Relaxation rate of a kinetically constrained spin chain

In equilibrium the sites of an infinite chain independently hold 0 or 1, with probabilities 1/4 and 3/4. Site i is redrawn at rate 1 in the surroundings ·01, ·10 and at rate 3 in the surroundings ·11 (the dot is site i), and is frozen otherwise. Bound the generator's gap Δ.

All bounds are rounded outwards (lower ones down, upper ones up). The percentage width comes from the printed bounds, as does the percentage after “at least”, which is rounded down.

Minus the generator is H = Σhᵢ, where hᵢ = g(1 − average over site i), and the rate g depends on the context, which is written with a dot for that site. A site with 11 on its right is always mobile, so that string can spread to free any site, and only constants are invariant.

On 2 free sites (in parentheses) between fixed ones, the nonzero blocks of H are
(00,01,10,11)01: [[3,−3,0,0], [−1,4,0,−3], [0,0,3,−3], [0,−1,−1,2]]/4, eigenvalues 0, 1/2, 1, 3/2
(00,01,10,11)10: [[6,−3,−3,0], [−1,10,0,−9], [−1,0,4,−3], [0,−3,−1,4]]/4, characteristic polynomial x(x − 1)(2x² − 10x + 11), eigenvalues 0, 1, (5 − √3)/2, (5 + √3)/2
(00,01,10,11)11: [[12,−9,−3,0], [−3,12,0,−9], [−1,0,10,−9], [0,−3,−3,6]]/4, characteristic polynomial x(x − 3)(2x² − 14x + 21), eigenvalues 0, (7 − √7)/2, 3, (7 + √7)/2
(01,11)00: [[3,−3], [−1,1]]/4, eigenvalues 0, 1

On 3 free sites, the slowest blocks of H are
(000,001,010,011,100,101,110,111)01: [[3,−3,0,0,0,0,0,0], [−1,7,0,−3,0,−3,0,0], [0,0,6,−3,0,0,−3,0], [0,−1,−1,11,0,0,0,−9], [0,0,0,0,3,−3,0,0], [0,−1,0,0,−1,5,0,−3], [0,0,−1,0,0,0,4,−3], [0,0,0,−3,0,−1,−1,5]]/4, characteristic polynomial x(2x − 1)(x − 1)(2x − 3)(64x⁴ − 512x³ + 1376x² − 1456x + 483), eigenvalues 0, 1/2, 0.608, 1, 3/2, …
(000,001,010,011,100,101,110,111)10: [[6,−3,−3,0,0,0,0,0], [−1,13,0,−9,0,−3,0,0], [−1,0,7,−3,0,0,−3,0], [0,−3,−1,13,0,0,0,−9], [0,0,0,0,6,−3,−3,0], [0,−1,0,0,−1,11,0,−9], [0,0,−1,0,−1,0,5,−3], [0,0,0,−3,0,−3,−1,7]]/4, characteristic polynomial x(x − 1)(2x² − 10x + 11)(32x⁴ − 352x³ + 1312x² − 1988x + 1023), eigenvalues 0, 1, 1.11, (5 − √3)/2, 2.17, …
(001,011,101,111)00: [[6,−3,−3,0], [−1,10,0,−9], [−1,0,4,−3], [0,−3,−1,4]]/4, characteristic polynomial x(x − 1)(2x² − 10x + 11), eigenvalues 0, 1, (5 − √3)/2, (5 + √3)/2

A short certificate, checked exactly, is M = 0.75{h₁,h₂} + 0.25{h₂,h₃} + {h₁,h₃} + ΣᵢΣ_P aᵢ(P) g(P) Pᵢ ≥ 0, where h = Σg(P) P, with one projector P for each context:
context | g | a₁, a₂, a₃ | g − Σa
·01 | 1 | 0.2, −0.1, 0.34 | 0.56
·10 | 1 | 0.01, 0.05, 0.38 | 0.56
·11 | 3 | 1.5, 0.1, 0.84 | 0.56
The anticommutators have total weight 1 at each distance up to 2, as in H², and farther terms commute and have products ≥ 0. So the translates of M add up to at most H² − 0.56H, and Δ ≥ 0.56.

Upper bounds. A test function Σₓe^(ikx)uₓ gives Δ ≤ f/S, its Dirichlet form over its variance, per site. Below, [w] is 1 where the string w occurs and 0 elsewhere. For u = [000000] at k = 0, f sums probability × rate × |change|² over one direction of each move that contributes: 00000(1→0)01 9/65536 × 1/4 × 4; 00000(1→0)10 9/65536 × 1/4 × 1; 00000(1→0)11 27/65536 × 3/4 × 1; 10000(1→0)01 27/65536 × 1/4 × 1. S is the Fourier sum of the covariances at all distances, and both come from unrounded values. The best few distinct bounds from each length of string, with k the best multiple of π/2 or π/3 for each u:
u | mean | covariance at distance 0, 1, … | k | S | f | Δ ≤
[0] | 1/4 | 3/16 | 0 | 3/16 | 99/256 | 33/16
[00] | 1/16 | 15/256, 3/256 | 0 | 21/256 | 153/1024 | 51/28
[10] | 3/16 | 39/256, −9/256 | π | 57/256 | 387/1024 | 129/76
[000] | 1/64 | 63/4096, 15/4096, 3/4096 | 0 | 99/4096 | 153/4096 | 17/11
[110] | 9/64 | 495/4096, −81/4096, −81/4096 | π/2 | 657/4096 | 1305/4096 | 145/73
[0000] | 1/256 | 255/65536, 63/65536, 15/65536, 3/65536 | 0 | 417/65536 | 153/16384 | 204/139
[00000] | 1/1024 | 0.000976, 0.000243, 0.0000601, 0.0000143, … | 0 | 1695/1048576 | 153/65536 | 816/565
[000000] | 1/4096 | 0.000244, 0.0000610, 0.0000152, 3.76×10⁻⁶, … | 0 | 0.000406 | 0.000584 | 1.44
Optimizing u on 2, 3, 7, 9 sites (2, 4, 64, 256 parameters, 0.5 s) gives Δ ≤ 1.694, 1.36, 1.03, 0.966.

Lower bounds. Let εₘ be the least nonzero level of m consecutive terms with the worst fixed boundary. Terms more than 2 apart commute, so their products are ≥ 0, and ‖h‖ ≤ 3. Squaring the block and adding its translates, as Knabe did, then gives Δ ≥ (mεₘ − 2² × 3)/(m − 2), which no length below makes positive. More flexibly, a semidefinite program makes Σᵢⱼhᵢhⱼ/(m − |i − j|) − γΣhᵢ/m + Y⊗1 − 1⊗Y ≥ 0 on the block, where Y acts on the excited states of m − 1 terms, within each class of strings that they connect. Over all translates Y cancels and only distant products are missing, so H² ≥ γH and Δ ≥ γ.
m | largest matrix | εₘ ≥ | that boundary | unknowns in Y | γ | seconds
3 | 8 | 1/2 | …01 | 19 | 0.680 | 0.03
4 | 16 | 1/2 | …01 | 91 | 0.789 | 0.06
5 | 32 | 1/2 | …01 | 395 | 0.837 | 0.2
6 | 64 | 1/2 | …01 | 1643 | 0.844 | 1
7 | 128 | 0.499999 | …01 | 6699 | 0.846 | 55
8 | 256 | 0.499999 | …01 | – | not run | 0.1

What mattered at m = 6. Each version of that inequality is limited by a worst block state (uncertified), whose products at distance 0, 1, … add up to about the best γ, in units of its energy. With Y = 0 it has 2, 3, 5, 19, 17, 54% of its energy on successive terms, whereas Y forces equal shares.
version | % of its energy in the leading contexts | products by distance | γ
Y = 0 | ·01: 76, ·10: 19, ·11: 5 | 1.104, −0.172, −0.601, 0.018, 0.005, 0.0003 | 0.354
no products beyond distance 2 | ·11: 43, ·01: 42, ·10: 15 | 1.860, −0.207, −0.912 | 0.740
full | ·01: 44, ·11: 43, ·10: 13 | 1.868, −0.202, −0.879, 0.039, 0.016, 0.003 | 0.844

So 0.846 ≤ Δ ≤ 0.966, a width of 12% of the upper bound. The level ε₈ ≤ 0.500001, with ≈0, ≈0, ≈0, ≈0, ≈0, ≈0, 50, 50% of its energy on successive terms, lies at least 40% below Δ: the ends put it inside the bulk gap.